Bounds on ground-state correlations in the extended Hubbard model on the square tube at n = 1

Spin-½ electrons move on an infinite one-dimensional lattice with sites A, B, C and D in each cell. Each cell's bonds, with the far end's cell offset in brackets, are of two types:
  α (legs): A–A(1), B–B(1), C–C(1), D–D(1), with t = 1
  β (rungs): A–B, A–D, B–C, C–D, with t = 1.5
Each site has four bonds.

  H = Σ_bonds [−t T_ij + V q_i q_j] + Σ_sites (U/2) q_i²,

with T_ij = Σ_σ (c†_iσ c_jσ + h.c.) and q_i = n_i − 1. Here V = 1 and U = 4. There is n = 1 electron per site, and e is the ground-state energy per site. What can be proved about ⟨q(A0)²⟩ and ⟨T(A0,B0)⟩ and about other local means, in any ground state averaged over the translations and point symmetries of H? Sites are named by position, so B1 is site B of cell 1.

Bounds and proved ranges are rounded outwards (lower ends down, upper ends up), and a tiny safety margin can shift even round values. Percentages and ratios come from the printed numbers.

Averaging also over spin rotations and the particle–hole symmetry changes none of the means bounded here. The state's expectation values (moments) have the given density, and obey four more kinds of constraint. Minimizing and maximizing a mean over all symmetric moments that do so is a semidefinite program, whose dual certifies the range.

Positivity: ⟨O†O⟩ ≥ 0 for every O on one bond, and for all linear combinations of the following. Operators are taken from windows: those of radius 0 to 3, counted in bonds, around the site A0 hold 1, 5, 12 and 20 sites. The largest supplies c_i; b_i. That of radius 2 supplies S_i; {n_i, n_i²}; c_i c_i; c†_i c_j; c_i c_j; q_i c_j; S_i c_j; c†_i c_j c_j; S_i S_j. Here a pair i, j is a bond; b_iσ = (2n_i,−σ − 1)c_iσ; S is the spin. Adjoints and all spin components are included. Positivity is also imposed for all O on the sites A0 B0 A1 B1. These involve 717 moments and give e ≥ −1.588.

Energy: a ground state lies below every trial state. Uncorrelated sites, filled at random so as to minimize just the on-site terms, have energy 0. A Hartree–Fock state in a doubled cell (local spins up to 0.21, hardly any net spin) gives e ≤ −1.339. Matrix-product states of bond dimension 16, 40 and 100 give e ≤ −1.252, −1.374 and −1.425. So the moments' energy is held below −1.425.

Stationarity: ⟨[H, O]⟩ = 0 for every number-conserving O. A search among O of low degree gave two independent equations with no new moments.

Stability: the state is a ground state of H − μN for some chemical potential μ, so ⟨O†[H − μN, O]⟩ ≥ 0. This is imposed for linear combinations of one-site operators from the window of radius 2. Particle–hole symmetry allows μ = 0, so they may add or remove particles. For Hermitian O it is the sum rule ⟨[O, [H, O]]⟩ ≥ 0:
  O = q(A0) gives 3⟨T(A0,B0)⟩ + 2⟨T(A0,A1)⟩ ≥ 0.

The table has the proved ranges as constraints are added, and then as some are weakened again.
constraints | ⟨q(A0)²⟩ | ⟨T(A0,B0)⟩ | seconds
single bonds and energy | 0.020 to 0.980 | −0.384 to 2.000 | <0.1
positivity and energy | 0.198 to 0.701 | 0.583 to 1.001 | 4
+ stationarity | 0.253 to 0.686 | 0.586 to 1.001 | 4
+ stability | 0.253 to 0.686 | 0.586 to 1.001 | 4
all four, with the mean-field ceiling −1.339 | 0.227 to 0.737 | 0.474 to 1.001 | 4
no energy ceiling | 0.081 to 0.900 | 0.052 to 1.001 | 4
no energy ceiling and no stability | 0.000 to 1.000 | −1.001 to 1.001 | 3
For ⟨q(A0)²⟩, stationarity narrows the range by 14%. With no ceiling it is 1.9 times as wide, and there stability cuts 18% of the range. For ⟨T(A0,B0)⟩, stationarity narrows the range hardly at all. With no ceiling it is 2.3 times as wide, and there stability cuts 53% of the range.

With all constraints, and P_ij = c†_i↑ c†_i↓ c_j↓ c_j↑ + h.c., the proved ranges are these, beside uncertified values.
mean | bonds apart | proved range | best trial state | mean field
⟨q(A0)²⟩ | 0 | 0.253 to 0.686 | 0.375 | 0.411
⟨T(A0,B0)⟩ | 1 | 0.586 to 1.001 | 0.947 | 0.942
⟨T(A0,A1)⟩ | 1 | 0.333 to 0.972 | 0.565 | 0.594
⟨S(A0)·S(A1)⟩ | 1 | −0.272 to 0.084 | −0.073 | −0.078
⟨S(A0)·S(B0)⟩ | 1 | −0.316 to 0.015 | −0.152 | −0.128
⟨S(A0)·S(C0)⟩ | 2 | −0.348 to 0.250 | 0.046 | 0.046
⟨S(A0)·S(B1)⟩ | 2 | −0.283 to 0.159 | 0.031 | 0.045
⟨S(A0)·S(A2)⟩ | 2 | −0.383 to 0.250 | 0.024 | 0.045
⟨q(A0) q(A1)⟩ | 1 | −0.509 to 0.035 | −0.064 | −0.044
⟨q(A0) q(B0)⟩ | 1 | −0.540 to −0.017 | −0.126 | −0.111
⟨q(A0) q(A2)⟩ | 2 | −0.252 to 0.498 | 0.003 | −0.001
⟨q(A0) q(C0)⟩ | 2 | −0.225 to 0.499 | 0.025 | −0.008
⟨q(A0) q(B1)⟩ | 2 | −0.126 to 0.485 | 0.020 | −0.001
⟨P(A0,B0)⟩ | 1 | −0.087 to 0.237 | 0.091 | 0.111
⟨P(A0,A1)⟩ | 1 | −0.134 to 0.212 | 0.033 | 0.044

The sign of the spin correlation is left open for ⟨S(A0)·S(A1)⟩, ⟨S(A0)·S(B0)⟩, ⟨S(A0)·S(C0)⟩, ⟨S(A0)·S(B1)⟩ and ⟨S(A0)·S(A2)⟩. The ranges exclude none of the mean-field values. The energy itself is known to 11% of the 1.425 gained over the uncorrelated sites: −1.588 ≤ e ≤ −1.425.